Ground-state bootstrap of two coupled Kerr oscillators with one-photon driving

Bosonic modes a and b have, with no cut-off on the number of quanta,
  H = a†²a² − 2a†a − 0.25(a† + a) + b†²b² − 2b†b − 0.25(b† + b) + 2(a†b + b†a).
Bound its lowest eigenvalue E₀ on both sides.

Bounds, including derived ones, are rounded outwards (lower ones down, upper ones up). Widths, growth factors and percentages come from the printed numbers.

Means are taken in a ground state, averaged over (a, b) → (b, a) and complex conjugation, so they are real. The equations of motion are
  [a, H] = 2a†a² − 2a + 2b − 0.25
  [b, H] = 2b†b² + 2a − 2b − 0.25
Stationarity, ⟨[O, H]⟩ = 0, gives
  O = a: 2⟨a†a²⟩ − 2⟨a⟩ + 2⟨b⟩ − 0.25 = 0
  O = a²: 4⟨a†a³⟩ − 2⟨a²⟩ + 4⟨ab⟩ − 0.5⟨a⟩ = 0
  O = ab: 2⟨a†a²b⟩ + 2⟨b†ab²⟩ + 2⟨a²⟩ − 4⟨ab⟩ + 2⟨b²⟩ − 0.25⟨a⟩ − 0.25⟨b⟩ = 0
  O = b: 2⟨b†b²⟩ + 2⟨a⟩ − 2⟨b⟩ − 0.25 = 0
No operator lowers the ground energy, so ⟨O†[H, O]⟩ ≥ 0:
  O = a: −2⟨a†²a²⟩ + 2⟨a†a⟩ − 2⟨b†a⟩ + 0.25⟨a⟩ ≥ 0
  O = a†: 2⟨a†²a²⟩ + 2⟨a†a⟩ + 2⟨b†a⟩ − 0.25⟨a⟩ − 2 ≥ 0
  O = a†a: −2⟨b†a⟩ + 0.25⟨a⟩ ≥ 0
  O = a†b: 2⟨a†²b†a²b⟩ − 2⟨a†b†²ab²⟩ − 2⟨a†b†a²⟩ + 4⟨a†b†ab⟩ + 2⟨b†²ab⟩ − 2⟨b†²b²⟩ + 0.25⟨a†ab⟩ − 0.25⟨b†ab⟩ − 2⟨b†a⟩ + 0.25⟨b⟩ ≥ 0

With squares only, the optimum has ⟨(a†a + b†b − 4)(a†a + b†b − 5)⟩ = −0.098, which no whole number of quanta allows. Imposing the sign of such products, near the mean numbers that diagonalization gives for the Kerr modes and their total, closes 6.2% of its distance from the best upper bound found below.

By themselves, squares O†O with O above degree 2 add nothing, since their leading terms can't cancel. They count in the rows that impose both ⟨O†O⟩ ≥ 0 and ⟨O†[H, O]⟩ ≥ 0, which do not use the products. The table has the least and greatest ⟨H⟩ that the constraints allow, for all O up to a degree, from exactly checked semidefinite duals. The width between them is relative to 2.71, the best upper bound's gain over the best coherent state, whose energy is about −8.031.

constraints | free moments | lower | upper | width | seconds
squares only | 21 | −10.8411 | none | — | 0.04
squares and such products | 21 | −10.8349 | none | — | 0.09
both, degree 2 | 29 | −10.833 | −3.30 | 2.8 | 0.1
both, degree 3 | 66 | −10.782 | −10.16 | 0.23 | 0.5
both, degree 4 | 123 | −10.767 | −10.642 | 0.046 | 5
both, degree 5 | 204 | −10.74042971 | −10.7314 | 0.0033 | 47

A trial state with 30 oscillator states a mode gives E₀ ≤ −10.74042970. With constraints left out at degree 4, each bound's distance from the opposite end of the best interval, [−10.74042971, −10.74042970], grows by the factor in brackets:

restriction | lower | upper
O above degree 2 only annihilates | −10.833 (×3.5) | −4.07 (×68)
O above degree 2 has at most one creation operator | −10.777 (×1.4) | −7.54 (×33)
no O above degree 2 mixes modes | −10.794 (×2.0) | −6.77 (×40)
⟨O†[H, O]⟩ ≥ 0 only to degree 3, stationarity kept | −10.772 (×1.2) | −10.62 (×1.2)
⟨O†O⟩ only to degree 3 | −10.777 (×1.4) | −10.60 (×1.4)

With ⟨H⟩ at most the trial state's energy, the constraints bound other means, beside uncertified values.

mean of | certified at degree 4 | an optimum with squares only
a†a | [2.25, 2.51] | 2.37
a†²a² | [3.46, 4.43] | 3.86
a† + a | [0.0745, 0.0803] | 0.079
a†² + a² | [−0.24, −0.02] | −0.098
a†b + b†a | [−4.78, −4.30] | −4.53
a†b† + ab | [0.03, 0.28] | 0.11
a†b†ab | [4.4, 5.6] | 5.01

The best coherent state, rounded to a = 0.1 − 1.4i and b = 0.1 + 1.4i, gives E₀ ≤ −8.018. On the Fock states |0, 5⟩, |1, 4⟩, |2, 3⟩, |3, 2⟩, |4, 1⟩,
  H = [10, 2√5, 0, 0, 0; 2√5, 2, 4√2, 0, 0; 0, 4√2, −2, 6, 0; 0, 0, 6, −2, 4√2; 0, 0, 0, 4√2, 2],
and the vector (0.11, −0.48, 1, −0.98, 0.44) gives E₀ ≤ −10.63. The ratio ⟨a†²a²⟩/⟨a†a⟩² is in [0.54, 0.88], so the number distribution is narrower than Poisson's.